Casimir bounds for spins 5/2 on an elongated square bipyramid

All 10 sites have spin s = 5/2. H = Σ J Sᵢ·Sⱼ over 20 bonds:
J = 4 on 1–2, 1–4, 1–5, 2–3, 2–6, 3–4, 3–7, 4–8
J = 1 on 1–9, 2–9, 3–9, 4–9, 5–6, 5–8, 5–10, 6–7, 6–10, 7–8, 7–10, 8–10
Bound E₀, the lowest of its 6.0×10⁷ energies, by splitting H into solvable pieces.

Bounds are rounded outwards (lower ones down, upper ones up). Gaps, the slack and its shares come from the printed numbers.

If H is a sum of pieces, E₀ is at least the sum of their lowest eigenvalues. S(A) sums the spins on the sites A, so S(A)² = Σ s(s+1) + 2Σ Sᵢ·Sⱼ. Two such spins of sizes a and b, coupled to c (written a ⊗ b → c), have S(A)·S(B) = [c(c+1) − a(a+1) − b(b+1)]/2. Images are under the 8 symmetries generated by (2 4)(6 8) and (1 2)(3 4)(5 6)(7 8).

Minimizing each bond, E₀ ≥ −8×4×(5/2)×(5/2 + 1) − 12×(5/2)×(5/2 + 1) = −385. That would need S₁·S(2,4,5,9) = −4×8.75 = −35, below its minimum −27.5.

A star is a site with some of its neighbours. A linear program shares the couplings among stars:
  S₁·S(2,4,5,9) ≥ −(5/2)×(10 + 1) = −27.5; likewise S₂·S(1,3,6,9), S₃·S(2,4,7,9) and S₄·S(1,3,8,9)
  0.5 S₅·S(1,6,10) ≥ −0.5×(5/2)×(15/2 + 1) = −10.625 [8 images]
  S₁·S(2,5) ≥ −(5/2)×(5 + 1) = −15 [8 images]
Pairs in several pieces get their full J: 4×1 = 4 on 1–2; 3×1 + 2×0.5 = 4 on 1–5; 2×0.5 = 1 on 5–6, 5–10 (and pairs equivalent by symmetry). So E₀ ≥ −4×27.5 − 8×10.625 − 8×15 = −315. No weights do better: ⟨Sᵢ·Sⱼ⟩ = −6.25 on 1–2, 1–4, 1–9, 2–3, 2–9, 3–4, 3–9, 4–9, 5–6, 5–8, 5–10, 6–7, 6–10, 7–8, 7–10, 8–10; −8.75 on 1–5, 2–6, 3–7, 4–8 obeys all such inequalities at this energy. But it makes S(1,2,9)² = 26.25 + 2×(−3×6.25) = −11.25, below its minimum 0.75.

Adding triangles:
  1.75 S₁·S(2,5) ≥ −1.75×(5/2)×(5 + 1) = −26.25 [8 images]
  0.25 S(1,2,9)² ≥ 0.25×(1/2)×(3/2) = 0.1875; likewise S(1,4,9)², S(2,3,9)² and S(3,4,9)²
  0.25 S₅·S(1,6) ≥ −0.25×(5/2)×(5 + 1) = −3.75 [8 images]
  0.25 S(5,6,10)² ≥ 0.25×(1/2)×(3/2) = 0.1875; likewise S(5,8,10)², S(6,7,10)² and S(7,8,10)²
Pairs in several pieces get their full J: 2×1.75 + 0.5 = 4 on 1–2; 2×1.75 + 2×0.25 = 4 on 1–5; 2×0.5 = 1 on 1–9, 5–10; 0.5 + 2×0.25 = 1 on 5–6 (and pairs equivalent by symmetry). Subtract the squares' s(s+1) terms, 6×8.75 = 52.5. So E₀ ≥ −8×26.25 + 4×0.1875 − 8×3.75 + 4×0.1875 − 52.5 = −291. Bicliques such as S(1,3)·S(2,4,9) gain nothing.

S(A)², S(B)² and S(A)·S(B) commute, so mixed pieces are solvable too, bonded or not:
  (77/100) S₁·S(2,4,5,9) + (23/200) S(2,4,5,9)² is least at 5/2 ⊗ 8 → 11/2: (77/100)×(−45/2) + (23/200)×72 = −1809/200 [4 images]
  (1/2) S₅·S(1,6,8,10) + (17/200) S(1,6,8,10)² is least at 5/2 ⊗ 7 → 9/2: (1/2)×(−20) + (17/200)×56 = −131/25 [4 images]
  (123/100) S₁·S(2,4,5) − (23/200) S(2,4,5)² is least at 5/2 ⊗ 15/2 → 5: (123/100)×(−85/4) − (23/200)×(255/4) = −1071/32 [4 images]
  −(17/100) S₁·S(6,8,10) + (1/25) S(6,8,10)² is least at 5/2 ⊗ 9/2 → 7: −(17/100)×(45/4) + (1/25)×(99/4) = −369/400 [4 images]
  −(23/100) S₉·S(1,5) + (3/4) S(1,5)² is least at 5/2 ⊗ 0 → 5/2: −(23/100)×0 + (3/4)×0 = 0 [4 images]
  −(1/2) S₅·S₇ ≥ −(1/2)×(5/2)×(5/2) = −25/8; likewise S₆·S₈
Pairs in several pieces get their full J: 2×123/100 + 2×77/100 = 4 on 1–2; 2×23/100 − 2×23/100 = 0 on 1–3; 3/2 + 123/100 + 77/100 + 1/2 = 4 on 1–5; 23/100 + 17/100 − 17/100 − 23/100 = 0 on 1–6; 77/100 + 2×23/100 − 23/100 = 1 on 1–9; 17/100 − 17/100 = 0 on 1–10; 2×1/2 = 1 on 5–6; 2×17/100 + 2×2/25 − 1/2 = 0 on 5–7; 23/100 − 23/100 = 0 on 5–9; 1/2 + 2×17/100 + 2×2/25 = 1 on 5–10 (and pairs equivalent by symmetry). Subtract the squares' s(s+1) terms, (83/10)×(35/4) = 581/8. So E₀ ≥ −4×1809/200 − 4×131/25 − 4×1071/32 − 4×369/400 − 2×25/8 − 581/8 = −13679/50.

Any state's mean energy bounds E₀ from above. A collinear state with 2, 4, 5, 7 down frustrates 1–9, 3–9, 6–10, 8–10 and gives −8×25 − 8×6.25 + 4×6.25 = −225. In a coupled state Sᵢ acts as gᵢS(A) (projection theorem), with g = 1 at first. Joining A to B adds the energy K times the product S(A)·S(B), where K = Σ J gᵢgⱼ over the bonds between them:
  Align S(1,6,8) to 15/2: g = 1/3.
  Align S(2,4,7) to 15/2: g = 1/3.
  Align S(9,10) to 5: g = 1/2.
  S(2,4,7) with S₃, 15/2 ⊗ 5/2 → 5: product (30 − 63.75 − 8.75)/2 = −21.25, K = 3×4×(1/3) = 4, energy −85; g scales by (63.75 − 21.25)/30 = 17/12 and −5/12.
  S(2,3,4,7) with S₅, 5 ⊗ 5/2 → 15/2: product (63.75 − 30 − 8.75)/2 = 12.5, K = 0, energy 0; g scales by (30 + 12.5)/63.75 = 2/3 and 1/3.
  S(1,6,8) with S(2,3,4,5,7), 15/2 ⊗ 15/2 → 1: product (2 − 63.75 − 63.75)/2 = −62.75, K = 4×4×(17/54)×(1/3) + 4×(1/3)×(1/3) + 2×1×(1/3)×(1/3) + 2×1×(17/54)×(1/3) = 23/9, energy −5773/36; g scales by 1/2 and 1/2.
  S(1…8) with S(9,10), 1 ⊗ 5 → 4: product (20 − 2 − 30)/2 = −6, K = 4×1×(1/6)×(1/2) + 3×1×(17/108)×(1/2) + 1×(−5/36)×(1/2) = 0.5, energy −3.
So E₀ ≤ −85 − 5773/36 − 3 = −8941/36, with S = 4.

method | certified E₀ | relative gap to −255.77
20 bonds | ≥ −385.00 | 51%
+ 110 stars | ≥ −315.00 | 23%
+ 8 triangles | ≥ −291.00 | 14%
+ 18 bicliques | ≥ −291.00 | 14%
22 pieces as above | ≥ −273.58 | 7.0%
best mixed pieces found (0.3 s) | ≥ −273.10 | 6.8%
SDP, ⟨O†O⟩ ≥ 0 for O linear in the spins (12 moments, <0.1 s) | ≥ −319.37 | 25%
SDP, O quadratic (197 moments, 0.1 s) | ≥ −256.97 | 0.47%
collinear | ≤ −225.00 | 12%
coupled | ≤ −248.36 | 2.9%
matrix-product state (80 multiplets kept, S = 1, 5 s) | ≤ −255.77 | 0

Uncertified ⟨Sᵢ·Sⱼ⟩, averaged over images, in the matrix-product state (coupled state in brackets): −6.70 (−6.83) on 1–2, −7.23 (−6.81) on 1–5, −0.54 (−0.26) on 1–9, −6.26 (−6.78) on 5–6, −1.42 (−0.49) on 5–10. The last split's slack, −255.77 + 273.58 = 17.81, divides among its pieces by how far their means in that state (from unrounded correlations) exceed their minima:
piece | mean | minimum | share with images
−0.23 S₉·S(1,5) + 0.75 S(1,5)² | 2.17 | 0 | 49%
1.23 S₁·S(2,4,5) − 0.115 S(2,4,5)² | −32.48 | −1071/32 | 22%
0.77 S₁·S(2,4,5,9) + 0.115 S(2,4,5,9)² | −8.21 | −9.045 | 19%
0.5 S₅·S(1,6,8,10) + 0.085 S(1,6,8,10)² | −4.99 | −5.24 | 6%
−0.17 S₁·S(6,8,10) + 0.04 S(6,8,10)² | −0.78 | −0.9225 | 3%
−0.5 S₅·S₇ | −2.99 | −3.125 | 2%
Rounding makes the shares total 101%.